The saturation field of the extended Hubbard model on a chain with four-rings and four sites per cell

Spin-½ electrons move on an infinite one-dimensional lattice with sites A, B, C and D in each cell. Each cell's bonds, with the far end's cell offset in brackets, are of four types:
  α: A–B, B–D
  β: A–C, C–D
  γ: B–B(1)
  δ: D–A(1)
Coordination numbers are 3 for A and D, 4 for B, and 2 for C.

  H = Σ_bonds [−t T_ij + V q_i q_j] + Σ_sites (U/2) q_i²,

with T_ij = Σ_σ (c†_iσ c_jσ + h.c.) and q_i = n_i − 1. Here t = 1, V = 1 and U = 10. There is n = 1 electron per site. A field adds −ω times the total Sᶻ. What is the least ω = ω_c at which the state with all spins up is a ground state?

Bounds are rounded outwards (lower ones down, upper ones up), and Lanczos's values of Δ up; a tiny safety margin can shift even round values. Percentages come from the printed bounds.

A lower bound on ω_c. The polarized state cannot hop, and is an eigenstate of H with energy 0 per site. If one flipped spin changes H by Δ, a dilute gas of them wins for ω < −Δ. Apply −2 S⁻_A + 4 S⁻_B + S⁻_C − 2 S⁻_D, summed over the cells R with phase exp(ikR) at k = π. Lanczos's recursion from this state has the diagonal elements 0, 9, 2546/255, ≈9.8636, ≈8.9463 and squared couplings 13.6, 15, ≈10.265, ≈11.410. Numbers marked ≈ are rounded from exact fractions, which the later steps use. Two vectors give Δ = 4.5 − √(20.25 + 13.6) ≤ −1.3180, and further ones −1.4824, −1.4978 and −1.4996.
A larger basis has every configuration, up to translation, that H reaches in a few steps from a flip within one site. With 144 of them, the lowest Δ is about −0.886 at k = 0, −0.968 at π/6, −1.075 at π/3, −1.204 at π/2, −1.346 at 2π/3, −1.459 at 5π/6 and −1.503 at π. At k = π the proved bounds are:
steps | configurations | ω_c is at least
1 | 16 | 1.3229
2 | 34 | 1.4862
3 | 56 | 1.5012
4 | 82 | 1.5024
6 | 144 | 1.5025
Going on to 336 configurations adds nothing at this precision.
The flip can also fall apart. A hole at k = π changes H by at most 1.7640, and a distant down electron at k = 0 by at most 1.7640, which together prove nothing.

An upper bound. Spread the terms of one cell of H − ωSᶻ over equivalent places in a cluster operator h, or in several (I, II, …). The whole is then a positive sum of symmetric copies of these, so if all spins up is lowest in each, it is an exact ground state. The table has the least ω for which this was proved, with each type of term's total shared equally and with the shares optimized. In equal sharing, each of several clusters counts once for every symmetric copy that it has per cell. The equivalent sites are A ~ D. Sites are named by position, so B1 is site B of cell 1.
row | sites | bonds | equal weights | optimized | excess over 1.5025 | seconds
(a) | A0 B0; A0 C0; D0 A1; B0 B1 | 1α; 1β; 1δ; 1γ | 5.545 | 3.589 | 139% | 0.1
(b) | A0 B0 C0; B0 D0 A1; B0 D0 B1 | 1α 1β; 1α 1δ; 1α 1γ | 5.969 | 2.605 | 73% | 0.3
(c) | C0 D0 A1; B0 D0 B1 | 1β 1δ; 1α 1γ | 4.871 | 2.804 | 87% | 0.1
(d) | B0 D0 A1 B1; A0 B0 C0 D0 | 2α 1γ 1δ; 2α 2β | 3.918 | 2.428 | 62% | 0.2
(e) | B0 C0 D0 A1; A0 B0 D0 B1 | 1α 1β 1δ; 2α 1γ | 4.180 | 2.359 | 57% | 0.2
(f) | B0 C0 D0 A1 B1 | 2α 1β 1γ 1δ | 2.456 | 2.391 | 59% | 0.3
(g) | A0 B0 C0 D0 A1 B1 | 3α 2β 1γ 1δ | 2.346 | 2.251 | 50% | 1
(h) | A0 B0 C0 D0 A1 B1 C1 | 3α 3β 1γ 1δ | 2.345 | 2.249 | 50% | 3
(i) | B0 D0 A1 B1 C1 D1 B2 | 3α 2β 2γ 1δ | 2.593 | 1.702 | 13% | 5

Row (a), with sites numbered from 1 as listed, has bonds α 12 in I, β 12 in II, δ 12 in III and γ 12 in IV. At ω = 3.59, take
  h on I = −2 T_12 + 7.27 q_1² + 0.439 q_2² + 2 q_1 q_2 − 2.393 Sᶻ_1 − 1.795 Sᶻ_2.
  h on II = −2 T_12 − 0.418 q_1² + 5 q_2² + 2 q_1 q_2 − 2.393 Sᶻ_1 − 3.59 Sᶻ_2.
  h on III = −T_12 + 3.148(q_1² + q_2²)/2 + q_1 q_2 − 2.394(Sᶻ_1 + Sᶻ_2)/2.
  h on IV = −T_12 + 4.561(q_1² + q_2²)/2 + q_1 q_2 − 1.795(Sᶻ_1 + Sᶻ_2)/2.
All spins up has −2.094, −2.9915, −1.197 and −0.8975. With Sᶻ lower by ½, 1, 3/2, … the lowest levels exceed that by about 0.81, 0.0006, 3.17, 4.19 on I; 0.17, 0.0007, 3.65, 5.98 on II; 1.17, 0.0009, 2.37, 2.39 on III; 1.73, 0.0003, 2.63, 1.80 on IV. So ω_c ≤ 3.59. The table's 3.589 has a separate certificate, not shown, with less rounded coefficients.

Row (c) has bonds β 12, δ 23 in I and α 12, γ 13 in II. At ω = 2.81, take
  h on I = −2 T_12 − T_23 + 4.148 q_2² − 0.321 q_3² + 5 q_1² + 2 q_1 q_2 + q_2 q_3 − 2.357 Sᶻ_2 − 1.071 Sᶻ_3 − 2.81 Sᶻ_1.
  h on II = −2 T_12 − T_13 + 6.173 q_2² + 5.25 q_1² − 0.25 q_3² + 2 q_1 q_2 + q_1 q_3 − 2.192 Sᶻ_2 − 1.954 Sᶻ_1 − 0.856 Sᶻ_3.
All spins up has −3.119 and −2.501. The levels exceed that by about 0.002, 0.004, 0.74, 1.62, 5.08, 6.24 on I; 0.002, 0.003, 0.58, 1.24, 4.10, 5.00 on II. So ω_c ≤ 2.81. The table's 2.804 has a separate certificate.

Row (e) has bonds α 13, β 23, δ 34 in I and α 12 23, γ 24 in II. At ω = 2.36, take
  h on I = −1.445 T_13 − 2 T_23 − T_34 + 6.582 q_3² + 1.04 q_4² + 0.064 q_1² + 5 q_2² − 4.821 q_1 q_3 + 2 q_2 q_3 + q_3 q_4 − 3.408 Sᶻ_3 − 0.732 Sᶻ_4 − 0.475 Sᶻ_1 − 2.36 Sᶻ_2.
  h on II = −0.555(T_12 + T_23)/2 − T_24 + 2.378(q_1² + q_3²)/2 + 4.932 q_2² + 0.004 q_4² + 6.821(q_1 q_2 + q_2 q_3)/2 + q_2 q_4 − 0.58(Sᶻ_1 + Sᶻ_3)/2 − 1.029 Sᶻ_2 − 0.856 Sᶻ_4.
All spins up has −3.4875 and −1.2325. The levels exceed that by about 0.00008, 0.0003, 0.23, 0.49, 1.56, 1.97, 6.27, 6.98 on I; 0.23, 0.0006, 0.39, 0.001, 0.62, 0.60, 1.84, 2.47 on II. So ω_c ≤ 2.36. The table's 2.359 has a separate certificate.

Row (g) has bonds α 12 24 56, β 13 34, γ 26, δ 45. At ω = 2.26, take
  h = −0.061 T_12 − 1.46 T_24 − 0.479 T_56 − 0.741 T_13 − 1.259 T_34 − T_26 − T_45 + 0.899 q_1² + 7.778 q_4² + 1.323 q_5² + 4.671 q_2² + 0.329 q_6² + 5 q_3² + 4.523 q_1 q_2 + 0.001 q_2 q_4 − 2.524 q_5 q_6 − 0.146 q_1 q_3 + 2.146 q_3 q_4 + q_2 q_6 + q_4 q_5 − 0.318 Sᶻ_1 − 2.944 Sᶻ_4 − 1.258 Sᶻ_5 − 1.268 Sᶻ_2 − 0.992 Sᶻ_6 − 2.26 Sᶻ_3.
All spins up has −4.52. The levels exceed that by about 0.42, 0.005, 0.01, 0.01, 1.08, 1.02, 2.47, 2.98, 4.59, 5.13, 8.40, 9.04. So ω_c ≤ 2.26. The table's 2.251 has a separate certificate.

Row (i) is best, and equal weights reach only 2.345. Result: 1.5025 ≤ ω_c ≤ 1.702. So no larger complex can lie more than 0.1995 per flip below the best of the trial states. The upper bound comes from row (i), by a separate certificate that is not shown.